A moment bootstrap for the extended Hubbard model on a two-dimensional net with triangles, 8-rings and three sites per cell at n = 5/3

Spin-½ electrons move on an infinite two-dimensional lattice with sites A, B and C in each cell. Each cell's bonds, with the far end's cell offset in brackets, are of three types:
  α: A–B, B–C
  β: A–C
  γ: C–C(1,0), A–A(1,1)
Coordination numbers are 4 for A and C, and 2 for B.

  H = Σ_bonds [−t T_ij + V n_i n_j] + Σ_sites U d_i,

with T_ij = Σ_σ (c†_iσ c_jσ + h.c.), n_i = n_i↑ + n_i↓ and d_i = n_i↑ n_i↓. Here t = 1, V = 1 and U = 2. There are n = 5/3 electrons per site, or 5 per cell, and e is the ground-state energy per site. Which families of operators raise the lower bound on e most?

Bounds on e are rounded outwards (lower ones down, upper ones up). Gaps and percentages come from the rounded bounds.

For any operators O_a, the matrix ⟨O_a† O_b⟩ is positive semidefinite. The expectation values (moments) of a ground state averaged over the symmetries of H obey this. So the least energy of all symmetric moments that do, and that have the given density, is a lower bound, which a sum of squares certifies. Sites are named by position, so B10 is site B of cell (1,0). The equations of motion
  [c↑(A11), H] = −[c↑(A00) + c↑(B11) + c↑(C11) + c↑(A22)] + 2 n↓(A11) c↑(A11) + [n(A00) + n(B11) + n(C11) + n(A22)] c↑(A11),
  [c↑(B00), H] = −[c↑(A00) + c↑(C00)] + 2 n↓(B00) c↑(B00) + [n(A00) + n(C00)] c↑(B00)
suggest which O to try.

Positive density matrices on single bonds, kept throughout, give e ≥ 4.2416. At that optimum the amplitudes g = ⟨c†_i↑ c_j↑⟩ around site A have Σg² = 0.0662² + 3 × 0.2409² ≈ 0.178, within Pauli's limit ⟨n↑⟩(1 − ⟨n↑⟩) = 0.759 × 0.241 ≈ 0.183. Operators are taken from windows: those of radius 0 and 1, counted in bonds, around the sites A00 B00 C00 A10 B10 C10 hold 6 and 12 sites. Taking as O every c_i and c†_i in the largest window gives 4.5078. That optimum has Σg² = 0.014² + 0.162² + 2 × 0.219² ≈ 0.122. The site is empty, spin up, spin down or doubly occupied with probabilities 0, 0.2475, 0.2475 and 0.505, for which Cauchy–Schwarz allows 0.2475(√0 + √0.505)² ≈ 0.125. Adding b_iσ = (2n_i,−σ − 1)c_iσ gives 4.5853.

Upper bounds come from trial states. Uncorrelated sites, filled at random so as to minimize just the on-site terms, have energy 161/27. A Hartree–Fock state with no appreciable local spins and about equal densities on equivalent sites gives e ≤ 4.8303. Separate strips holding 14/15 of the bonds, in matrix-product states of bond dimension 50, give e ≤ 4.9051. A gap is the distance from a lower bound to 4.8303, relative to the energy 161/27 − 4.8303 ≈ 1.1327 gained over the uncorrelated sites.

Each round now tries every remaining family and keeps the best. One-site operators fill the window of radius 1, and the others that of radius 0, which has 7 bonds. Here a pair i, j is a bond; a triple i, j, k is any three connected sites; l is two bonds from i; ñ_i = n_i − 1; S is the spin. Adjoints and all spin components are included. The 3-site ρ is the density matrix of the sites A00 B00 C00, A00 B00 A11, A00 C00 C10 and A00 A11 A22. A ground state also has ⟨[H, O]⟩ = 0, which is tried for number-conserving O of low degree whose equation needs no new moments. Trials above a size limit were skipped. Each entry is the rise of the rounded lower bound, in percent of the distance 0.2450 from 4.5853 to the upper bound, and 0 stands for anything under 0.05.
family | new moments at first | round 1 | round 2 | round 3 | round 4 | round 5 | round 6
{n_i, n_i², S_i, c†_i c_j} | 162 | 25.0 | 5.6 | 0.2 | 0 | 0 | 0
{c_i c_i, c_i c_j} | 57 | 0 | 0 | 0 | 0 | 0 | 0
ñ_i c_j | 117 | 35.0 | kept | kept | kept | kept | kept
S_i c_j | 143 | 19.6 | 6.7 | 0.9 | 0.7 | kept | kept
c†_i c_j c_j | 118 | 0 | 1.2 | 0.2 | 0.5 | 0.3 | 0.3
ñ_i ñ_j | 13 | 0 | 0 | 0 | 0 | 0 | 0
S_i b_j | 143 | 12.9 | 1.8 | 0.4 | 0.4 | 0.2 | not tried
ñ_i b_j | 117 | 30.8 | 2.1 | 0.7 | 0.4 | 0.3 | 0.2
c†_i c_j c_k | 427 | 1.1 | 7.3 | 2.0 | kept | kept | kept
S_i c_l | 93 | 0 | 0.4 | 0.3 | 0.3 | 0.4 | kept
3-site ρ | 237 | 21.5 | 10.3 | kept | kept | kept | kept
⟨[H, O]⟩ = 0 | 0 | no equations | 0.1 | 0.4 | 0.3 | 0.3 | 0.4
Once ñ_i c_j is in, the gain from c†_i c_j c_k grows from 1.1% to 7.3%. Once ñ_i c_j is in, the gain from c†_i c_j c_j grows from 0% to 1.2%. Most of what ñ_i b_j offered in round 1 is also supplied by ñ_i c_j. Most of what {n_i, n_i², S_i, c†_i c_j} offered in round 1 is also supplied by ñ_i c_j.

In the ladder each row adds to those above it. The last columns are some uncertified means at one optimum. Sums and limits use their unrounded values.
added | moments | largest matrix | seconds for this solve alone | lower bound | gap | d_i on A and C | T_ij on α | T_ij on β | T_ij on γ | n_i n_j on γ | Σg² | its Cauchy–Schwarz limit
bonds only | 30 | 4 | <0.1 | 4.2416 | 52% | 0.518 | 0.265 | 0.964 | 0.964 | 2.073 | 0.178 | 0.125
c_i | 44 | 12 | <0.1 | 4.5078 | 28% | 0.505 | 0.057 | 0.649 | 0.876 | 2.019 | 0.122 | 0.125
b_i | 79 | 24 | <0.1 | 4.5853 | 22% | 0.509 | 0.066 | 0.631 | 0.777 | 2.030 | 0.101 | 0.145
ñ_i c_j | 196 | 38 | 0.1 | 4.6710 | 14% | 0.544 | 0.055 | 0.693 | 0.793 | 2.077 | 0.109 | 0.182
3-site ρ | 397 | 38 | 0.3 | 4.6962 | 12% | 0.544 | 0.063 | 0.665 | 0.813 | 2.113 | 0.110 | 0.182
c†_i c_j c_k | 867 | 74 | 2 | 4.7012 | 11% | 0.546 | 0.061 | 0.659 | 0.822 | 2.118 | 0.112 | 0.183
S_i c_j | 1107 | 88 | 3 | 4.7029 | 11% | 0.546 | 0.061 | 0.656 | 0.826 | 2.120 | 0.112 | 0.183
S_i c_l | 1239 | 96 | 3 | 4.7038 | 11% | 0.545 | 0.061 | 0.654 | 0.826 | 2.122 | 0.112 | 0.182
⟨[H, O]⟩ = 0 | 1239 | 96 | 4 | 4.7048 | 11% | 0.542 | 0.054 | 0.653 | 0.828 | 2.121 | 0.112 | 0.182
all the others at once | 2398 | 138 | 15 | 4.7060 | 11% | 0.544 | 0.054 | 0.657 | 0.828 | 2.122 | 0.113 | 0.183

From the bound 4.7048 after round 6, leaving out c_i costs 0.1101; b_i costs 0.0348; ñ_i c_j costs 0.0233; 3-site ρ costs 0.0055; c†_i c_j c_k costs 0.0046; S_i c_j costs 0.0023; S_i c_l costs 0.0011; ⟨[H, O]⟩ = 0 costs 0.0010.

The gap 0.1243 of the best bound splits among the terms of H by the difference of their uncertified means:
term | coefficient per site | mean in the bound | in the best trial state | part of the gap
d_i on A and C | 4/3 | 0.54362 | 0.56646 | 0.030
d_i on B | 2/3 | 0.99132 | 0.98948 | −0.001
T_ij on α bonds | −2/3 | 0.05375 | 0.05801 | −0.003
n_i n_j on α bonds | 2/3 | 2.99345 | 2.99425 | 0.001
T_ij on β bonds | −1/3 | 0.65731 | 0.66977 | −0.004
n_i n_j on β bonds | 1/3 | 2.15163 | 2.20978 | 0.019
T_ij on γ bonds | −2/3 | 0.82829 | 0.77419 | 0.036
n_i n_j on γ bonds | 2/3 | 2.12202 | 2.19093 | 0.046

Result: 4.7060 ≤ e ≤ 4.8303, a gap of 11%.